Intensity-dependent Rabi model: can a converged truncation be trusted?

A doublet (σz = ±1, σ₊ = σ₋† = |↑⟩⟨↓|) couples to an untruncated oscillator a. In units of a's quantum,
H = a†a + 4σz + 0.55(a√(a†a) + √(a†a)a†)(σ₊ + σ₋).
Among the states that H connects to |0,↓⟩ (no quanta), the lowest level seems to settle when a few are kept. Is that plateau the sector's ground energy?

Bounds are rounded outwards (lower ones down, upper ones up).

a√(a†a)σ₊ annihilates |0,↓⟩, and √(a†a)a†σ₊ and √(a†a)a†σ₋ alternately generate |0,↓⟩, |1,↑⟩, |2,↓⟩, |3,↑⟩, |4,↓⟩, …. In this chain d(n) = ⟨n|H|n⟩ and β(n) = ⟨n−1|H|n⟩², counting sites from 0.
|2j,↓⟩: d(2j) = 2j − 4, β(2j) = 0.3025(2j)².
|2j+1,↑⟩: d(2j+1) = (2j+1) + 4 = 2j + 5, β(2j+1) = 0.3025(2j+1)².
Thus d = −4, 5, −2, 7, 0, 9, 2, 11, … and β = 0, 0.3025, 1.21, 2.7225, 4.84, 7.5625, 10.89, 14.8225, ….

Cut after sites 1, 2, 3, 4, 6 and 8, the chain gives the upper bounds −4.03348651, −4.03583493, −4.03618414, −4.03623392, −4.03624565 and −4.03624624.

Further along, a flat wave of alternating sign has about this energy:
n | (d(n) + d(n+1))/2 | β(n+1) | β(n+2) | mean d minus both √β
2 | 2.5 | 2.7225 | 4.84 | −1.35
4 | 4.5 | 7.5625 | 10.89 | −1.55
10 | 10.5 | 36.6025 | 43.56 | −2.15
20 | 20.5 | 133.4025 | 146.41 | −3.15
40 | 40.5 | 508.5025 | 533.61 | −5.15
100 | 100.5 | 3085.8025 | 3147.21 | −11.2
200 | 200.5 | 12221.3025 | 12343.21 | −21.2

Far out, d grows as 2j and √β as 1.1j. Put the amplitudes 1, −1, … on the 20 sites from n = 2j, which have 19 links between them. The energy is (Σd − 2Σ√β)/20:
j | Σd | Σ√β ≥ | energy ≤
5 | 390 | 209 | −1.4
25 | 1190 | 627 | −3.2
50 | 2190 | 1149.5 | −5.4
100 | 4190 | 2194.5 | −9.9
500 | 20190 | 10554.5 | −45.9
Its leading term is (2 − 38·1.1/20)j ≈ −0.0900j, which tends to −∞. So H has no lower bound in this sector, and −4.03624624 is not a ground-state energy.

Longer cuts give −4.03624624 after site 42, −6.11 after site 70 and −12 after site 140.